Free energy of a spin-3/2 Heisenberg cluster of six sites

Quantum spins a, b, c, d, e, f of size 3/2 have H = ΣJ S·S′ = a·b + a·c + a·d + a·e − (b·e + c·d + d·f). With ħ and Boltzmann's constant 1, bound F = −T ln Z at T = 3.

Bounds are rounded outwards (lower ones down, upper ones up), and the gaps between them come from the printed numbers.

There are 4⁶ = 4096 states. With X = S(S + 1) = 15/4, the means mₙ of Hⁿ over them are m₁ = 0, m₂ = ΣJ²XX′/3 = (4×(15/4)² + 3×(15/4)²)/3 = 525/16 and, with two triangles, abe and acd, m₃ = (2/3)ΣΠ(JX) − ΣJ³XX′/6 = (2/3)(−2×3375/64) − (225/16)/6 = −2325/32. Exact integer traces give the next ones as 740385/256, −4607475/256, 1670963805/4096.

Adding angular momenta, a·(b + c + d + e) ≥ −21/2, −b·e ≥ −9/4 and −d·(c + f) ≥ −9/2, so H ≥ −69/4. Likewise a·(b + c + d + e) ≤ 9, −b·e ≤ 15/4 and −d·(c + f) ≤ 6, so H ≤ 75/4.

Z/4096 is the mean over the spectrum of φ(x) = exp(−(1/3)x), whose derivatives alternate in sign. A Gauss, Radau or Lobatto rule replaces the spectrum by a few weighted nodes with the same first K moments. It fixes none, one or both of those two ends as nodes, and the others are the roots of an orthogonal polynomial. By Hermite's remainder it overestimates Z if it has a node at −69/4, and otherwise underestimates it.
K = 2: Radau gives (175/1762) φ(−69/4) + 0.9007 φ(175/92) ≈ 31.205 + 0.478, so F ≥ −35.321.
   Radau gives (75/82) φ(−7/4) + (7/82) φ(75/4) ≈ 1.639 + 0.0002, so F ≤ −26.435.
K = 3: Lobatto gives 0.06395 φ(−69/4) + 0.8973 φ(13/31) + 0.03876 φ(75/4) ≈ 20.09 + 0.78 + 7×10⁻⁵, so F ≥ −34.069.
   Gauss, from the roots of 112x² + 248x − 3675, gives 0.40512 φ(−6.9414) + 0.5949 φ(4.727) ≈ 4.097 + 0.123, so F ≤ −29.272.
K = 4: Radau, from the roots of 338320x² − 549824x − 8630275, gives 0.0243372 φ(−69/4) + 0.524287 φ(−4.3030) + 0.451376 φ(5.9282) ≈ 7.647 + 2.200 + 0.063, so F ≥ −31.834.
   Radau, from the roots of 21520x² + 104128x − 607291, gives 0.3073 φ(−8.257) + 0.6816 φ(3.418) + 0.01109 φ(75/4) ≈ 4.818 + 0.218 + 2×10⁻⁵, so F ≤ −29.803.
K = 5: Lobatto, from the roots of x² + 0.576095x − 26.4323, gives 0.018439 φ(−69/4) + 0.438720 φ(−5.43735) + 0.5382 φ(4.861) + 0.004656 φ(75/4) ≈ 5.7934 + 2.6874 + 0.1065 + 9×10⁻⁶, so F ≥ −31.405.
   Gauss, from the roots of x³ + 5.5663x² − 75.816x − 109.99, gives 0.124462 φ(−11.3794) + 0.5703 φ(−1.349) + 0.3052 φ(7.163) ≈ 5.526 + 0.894 + 0.028, so F ≤ −30.544.
K = 6: Radau, from the roots of x³ − 0.23148x² − 66.393x + 37.909, gives 0.010537 φ(−69/4) + 0.22580 φ(−8.309) + 0.54452 φ(0.5727) + 0.21914 φ(7.967) ≈ 3.311 + 3.602 + 0.450 + 0.015, so F ≥ −30.949.
   Radau, from the roots of x³ + 8.5604x² − 61.328x − 194.48, gives 0.091698 φ(−12.267) + 0.5201 φ(−2.538) + 0.3865 φ(6.245) + 0.001665 φ(75/4) ≈ 5.473 + 1.212 + 0.048 + 3×10⁻⁶, so F ≤ −30.674.

Twenty traces took 15 s. Gaps are relative to −T ln 4096 − F, which is 5.88 at the last row's midpoint, and some odd K are skipped.
K | F ≥ | F ≤ | gap
6 | −30.949 | −30.674 | 4.7%
7 | −30.890 | −30.804 | 1.5%
8 | −30.845 | −30.821 | 0.41%
9 | −30.8398 | −30.8344 | 0.092%
10 | −30.8369 | −30.8356 | 0.022%
12 | −30.836455 | −30.836411 | 0.00075%
14 | −30.8364408 | −30.8364395 | 2.2×10⁻⁵%
For the lower bound at K = 6, the bond-by-bond floor −87/4 gives −31.188, and the floor −17.19 from a certified diagonalization gives −30.946.

The susceptibility has χT = tr M²e^(−H/T)/Z, with M = ΣSᶻ. The same rules bound that trace, on the spectrum weighted by M², and it is divided by the opposite bound on Z. The mean of M² over all states is ΣX/3 = 15/2, that of M²H is (2/9)ΣJXX′ = 25/8, and higher powers of H give 8025/32, −75065/128, 12056275/512, −353253995/2048. With K = 12:
T | F ≥ | F ≤ | χT ≥ | χT ≤
12 | −101.254 | −101.253 | 7.291 | 7.292
6 | −52.878 | −52.877 | 7.321 | 7.322
3 | −30.837 | −30.836 | 8.284 | 8.285
3/2 | −22.32 | −22.30 | 10.66 | 10.80
3/4 | −19.39 | −19.21 | 10.64 | 15.75